Temple and Schur bounds for Cu₅ as an edge-capped square

All 5 sites are Cu²⁺ (s = 1/2). H = Σ J Sᵢ·Sⱼ over 6 bonds (model values, cm⁻¹):
J = 60 on 2–3, 3–4
J = 50 on 1–2, 1–4
J = 20 on 2–5
J = 18 on 1–5
Bound E(S), the lowest energy of total spin S, and find the ground state's spin.

Bounds are rounded outwards (lower ones down, upper ones up), and the terms of Schur's sum are rounded up. Errors and differences come from the printed numbers.

With S(…) summing spins, H is H₀ = 50 S(1,3)·S(2,4) plus V = 18 S₁·S₅ + 10 S₂·S₃ + 20 S₂·S₅ + 10 S₃·S₄. If S(1,3), S(2,4) and S(1,2,3,4) have spins a, b and c, H₀ has Kambe's levels ε = −25 a(a+1) − 25 b(b+1) + 25 c(c+1). Piece by piece,
  10 S₃·S(2,4) ≥ −10×(1/2)×(1 + 1) = −10
  18 S₅·S(1,2) ≥ −18×(1/2)×(1 + 1) = −18
  2 S₂·S₅ ≥ −2×(1/2)×(1/2 + 1) = −1.5
Pairs in several pieces get their full J: 18 + 2 = 20 on 2–5. So V ≥ −10 − 18 − 1.5 = −29.5.

By Weyl, a sector's nth level is at least its nth ε − 29.5; ρ is this bound for n = 2. Its first Kambe state has ⟨H⟩ = η ≥ E, where each bond of V adds J × projection factors × the dot product of the groups it joins. V's squared elements w to other states follow from 6j symbols, and only nonzero ones are listed. Temple gives E ≥ η − Σw/(ρ − η) if η < ρ. The Schur complement gives E ≥ L if L < ρ and Σ w/(ε − 29.5 − L) ≤ η − L.

S = 1/2, 5 multiplets: (a, b, c) = (1, 1, 0) at ε = −100, (1, 1, 1) at −50, (0, 0, 0) at 0, (0, 1, 1) at 0, …
  η = −100 + 0 + 10×(1/2)×(1/2)×(−2) + 0 + 10×(1/2)×(1/2)×(−2) = −110, and ρ = −79.5.
  To (1, 1, 1) at −50: w = (18 − 20)²×1/8 = 0.5
  To (0, 1, 1) at 0: w = 18²×1/16 = 20.25
  To (1, 0, 1) at 0: w = 20²×1/16 = 25
  Temple: E ≥ −110 − 45.75/30.5 ≥ −111.500.
  Schur: L = −110.575 works, as 0.5/31.075 + 20.25/81.075 + 25/81.075 ≤ 0.0161 + 0.2498 + 0.3084 = 0.5743 ≤ 0.575.

S = 3/2, 4 multiplets: (a, b, c) = (1, 1, 1) at ε = −50, (0, 1, 1) at 0, (1, 0, 1) at 0, (1, 1, 2) at 50.
  η = −50 + 18×(1/4)×(1/2) + 10×(1/2)×(1/2)×(−1) + 20×(1/4)×(1/2) + 10×(1/2)×(1/2)×(−1) = −50.25, and ρ = −29.5.
  To (0, 1, 1) at 0: w = (18 − 2×10 − 2×10)²×1/32 = 15.125
  To (1, 0, 1) at 0: w = (2×10 + 20 − 2×10)²×1/32 = 12.5
  To (1, 1, 2) at 50: w = (18 − 20)²×5/64 = 0.3125
  Temple: E ≥ −50.25 − 27.9375/20.75 ≥ −51.597.
  Schur: L = −51.51 works, as 15.125/22.01 + 12.5/22.01 + 0.3125/72.01 ≤ 0.6872 + 0.568 + 0.0044 = 1.2596 ≤ 1.26.

Diagonalization certifies −110.4581 ≤ E(1/2) ≤ −110.4580. Errors from that upper end, relative to η − E ≈ −110 + 110.458 = 0.458, with Schur and Ritz keeping the lowest Kambe states exactly:
  Weyl: ≥ −129.5 (4158%)
  Temple: ≥ −111.500 (228%)
  1 state: ≥ −110.575 (26%), ≤ −110 (100%)
  2 states: ≥ −110.562 (23%), ≤ −110.010 (97.8%)

For other spins Weyl gives E(5/2) ≥ 20.5 from (1, 1, 2). So S = 1/2 is lowest, by between −51.51 + 110.458 = 58.948 and −50.25 + 110.4581 = 60.2081 cm⁻¹.